Boundary terms in a cluster bound for the Hubbard model on the chain at n = 1/2

Spin-½ electrons move on an infinite one-dimensional lattice. The bonds are j–(j+1). Each site has two bonds.

  H = −Σ_bonds t T_ij + Σ_sites U d_i,

with T_ij = Σ_σ (c†_iσ c_jσ + h.c.), n_i = n_i↑ + n_i↓ and d_i = n_i↑ n_i↓. Here t = 1 and U = 4. There are n = 1/2 electrons per site, and e is the ground-state energy per site.

Take 6 consecutive sites, numbered 1 to 6. Which equalities between the means of equivalent operators raise its lower bound on e most, once the weights of H's own terms are optimized?

Bounds are rounded outwards (lower ones down, upper ones up). Gaps and percentages come from the printed numbers.

Averaging a ground state over the lattice's symmetries keeps its energy and gives equivalent terms equal means. So if a cluster operator h has the same total coefficient, for each type of term, as one cell of H − μ Σ n_i, then e − 0.5μ = ⟨h⟩, which is at least the lowest level λ of h over all sectors of particle number and Sᶻ. Each bound has its own best μ, and a cluster's means refer to a mixture of the lowest states of h with the right density. The cluster has the bonds 12 23 34 45 56. Equal weights give
  h = −0.2(T_12 + T_23 + T_34 + T_45 + T_56) + (2/3)(d_1 + d_2 + d_3 + d_4 + d_5 + d_6) − μ[(1/6)(n_1 + n_2 + n_3 + n_4 + n_5 + n_6)],
and e ≥ −0.82677 at μ ≈ −0.54. The largest sector has 400 states. Some of the means that should agree are (uncertified)
  d_1 0.004, d_2 0.026, d_3 0.028;
  T_12 0.895, T_23 0.913, T_34 0.907;
  n_1 0.379, n_2 0.579, n_3 0.542.
The optimized weights, at μ = −0.71, round to
  h = −0.2(T_12 + T_56)/2 − 0.5(T_23 + T_45)/2 − 0.3 T_34 + 0.16(d_1 + d_6)/2 + 1.4(d_2 + d_5)/2 + 2.44(d_3 + d_4)/2 + 0.06(n_1 + n_6)/2 + 0.25(n_2 + n_5)/2 + 0.4(n_3 + n_4)/2.
With 0, 1, 2, … electrons the lowest levels are about 0.00, −0.27, −0.412, −0.437, −0.434, −0.36, −0.24, 0.001, 0.35, 1.21, 2.15, 3.63, 5.42. The proved minimum gives e ≥ −0.43669 − 0.71 × 0.5 = −0.79169. A separate certificate, not shown, has less rounded coefficients, and its own minimum over all particle numbers gives −0.79167.

Upper bounds come from trial states. Uncorrelated sites, filled at random so as to minimize just the on-site terms, have energy 0. A Hartree–Fock state in a quadrupled cell (local spins up to 0.17, hardly any net spin) gives e ≤ −0.68094. Matrix-product states of bond dimension 16, 40 and 100 give e ≤ −0.75554, −0.75755 and −0.75794. A gap is the distance from a lower bound to −0.75794, relative to the energy 0.75794 gained over the uncorrelated sites.

If operators F and G are equivalent in the lattice, a multiple of F − G may be added to h, and the best one forces ⟨F⟩ = ⟨G⟩. Below, operators are averaged over the permutations generated by (1 6)(2 5)(3 4). We write S_i for the spin at i, S_ij = ½ c†_i σ c_j + h.c. (σ being the Pauli matrices) and R_kij = c†_k↑ c†_k↓ (c_i↓ c_j↑ + c_j↓ c_i↑) + h.c. For the five types of operator whose means disagree most, among simple ones on up to three orbitals, imposing just the most violated relation gives
  n_1 T_25 − n_2 T_36, with mean 0.050: e ≥ −0.79035;
  T_25 − T_14, with mean 0.037: e ≥ −0.79134;
  S_1·S_23 − S_3·S_45, with mean 0.036: e ≥ −0.79035;
  n_3 T_24 − n_2 T_13, with mean 0.030: e ≥ −0.79068;
  n_1 T_35 − n_2 T_46, with mean 0.029: e ≥ −0.79078.
Each step below makes such trials and keeps the best, reoptimizing all coefficients.
step | F | G | ⟨F⟩, ⟨G⟩ before | both after | lower bound | its rise as a share of the starting gap
1 | n_1 T_25 | n_2 T_36 | 0.229, 0.179 | 0.203 | −0.79035 | 3.9%
2 | T_14 | T_25 | 0.369, 0.342 | 0.351 | −0.78982 | 1.6%
3 | n_3 T_24 | n_2 T_13 | 0.154, 0.139 | 0.147 | −0.78956 | 0.8%
4 | n_1 T_34 | n_2 T_45 | 0.402, 0.395 | 0.401 | −0.78935 | 0.6%
5 | S_2·S_14 | S_3·S_25 | −0.143, −0.149 | −0.146 | −0.78922 | 0.4%
6 | S_2·S_45 | S_1·S_34 | −0.084, −0.093 | −0.091 | −0.78893 | 0.9%
7 | S_2·S_36 | S_1·S_25 | −0.007, −0.014 | −0.009 | −0.78859 | 1.0%
8 | R_123 | R_312 | 0.093, 0.086 | 0.089 | −0.78843 | 0.5%
9 | n_2 T_56 | n_1 T_45 | 0.411, 0.406 | 0.408 | −0.78834 | 0.3%
10 | n_2 T_14 | n_3 T_14 | 0.078, 0.073 | 0.076 | −0.78830 | 0.1%
11 | R_256 | R_145 | −0.021, −0.027 | −0.023 | −0.78817 | 0.4%

Optimizing the weights of H's terms imposes 6 relations and gives −0.79167. Whole families, with P_ij = c†_i↑ c†_i↓ c_j↓ c_j↑ + h.c., X_ij = Σ_σ (c†_iσ c_jσ + h.c.) n_i,−σ and Y_ij = Σ_σ (c†_iσ c_jσ + h.c.)(n_i,−σ − n_j,−σ)², add to that:
family | more relations | lower bound | share of that gap closed
+ S_k·S_ij | 14 | −0.78887 | 8.3%
+ n_k T_ij | 14 | −0.78929 | 7.1%
+ n_k S_i·S_j | 14 | −0.78932 | 7.0%
+ R_kij | 14 | −0.78955 | 6.3%
+ X_ij | 10 | −0.78974 | 5.7%
+ S_i·S_j | 4 | −0.79018 | 4.4%
+ n_i n_j | 4 | −0.79046 | 3.6%
+ Y_ij | 4 | −0.79058 | 3.2%
+ T_ij | 2 | −0.79063 | 3.1%
+ n_k n_i n_j | 4 | −0.79082 | 2.5%
+ d_k T_ij | 14 | −0.79096 | 2.1%
+ n_i d_j | 10 | −0.79099 | 2.0%
+ P_ij | 4 | −0.79158 | 0.3%
+ the families on up to two orbitals together | 42 | −0.78805 | 11%
+ the families on up to three orbitals together | 130 | −0.78721 | 13%
The first eight families' largest mismatches at the optimized weights are S_1·S_23 −0.136 against S_3·S_45 −0.172; n_1 T_25 0.229 against n_2 T_36 0.179; n_2 S_4·S_6 −0.033 against n_1 S_3·S_5 −0.047; R_124 0.081 against R_346 0.060; X_15 0.042 against X_26 0.015; S_1·S_2 −0.067 against S_3·S_4 −0.091; n_3 n_4 0.152 against n_1 n_2 0.137; Y_34 0.258 against Y_12 0.230.
The families d_i d_j and d_k S_i·S_j, with 18 relations in all, gain next to nothing alone and have no row. The last row took 27 s from a warm start, and the eleven chosen relations reach 78% of its gain over their starting point.

The gap 0.02927 of the best bound splits among the terms of H by the difference of their uncertified means:
term | coefficient per site | mean in the bound | in the best trial state | part of the gap
d_i | 4 | 0.0180 | 0.0186 | 0.002
T_ij | −1 | 0.8591 | 0.8323 | 0.027

Result: −0.78721 ≤ e ≤ −0.75794, a gap of 3.9%. The lower bound comes from adding the families on up to three orbitals together, by a separate certificate that is not shown. The best mean-field energy found, −0.68094, is too high by 0.07700 to 0.10627.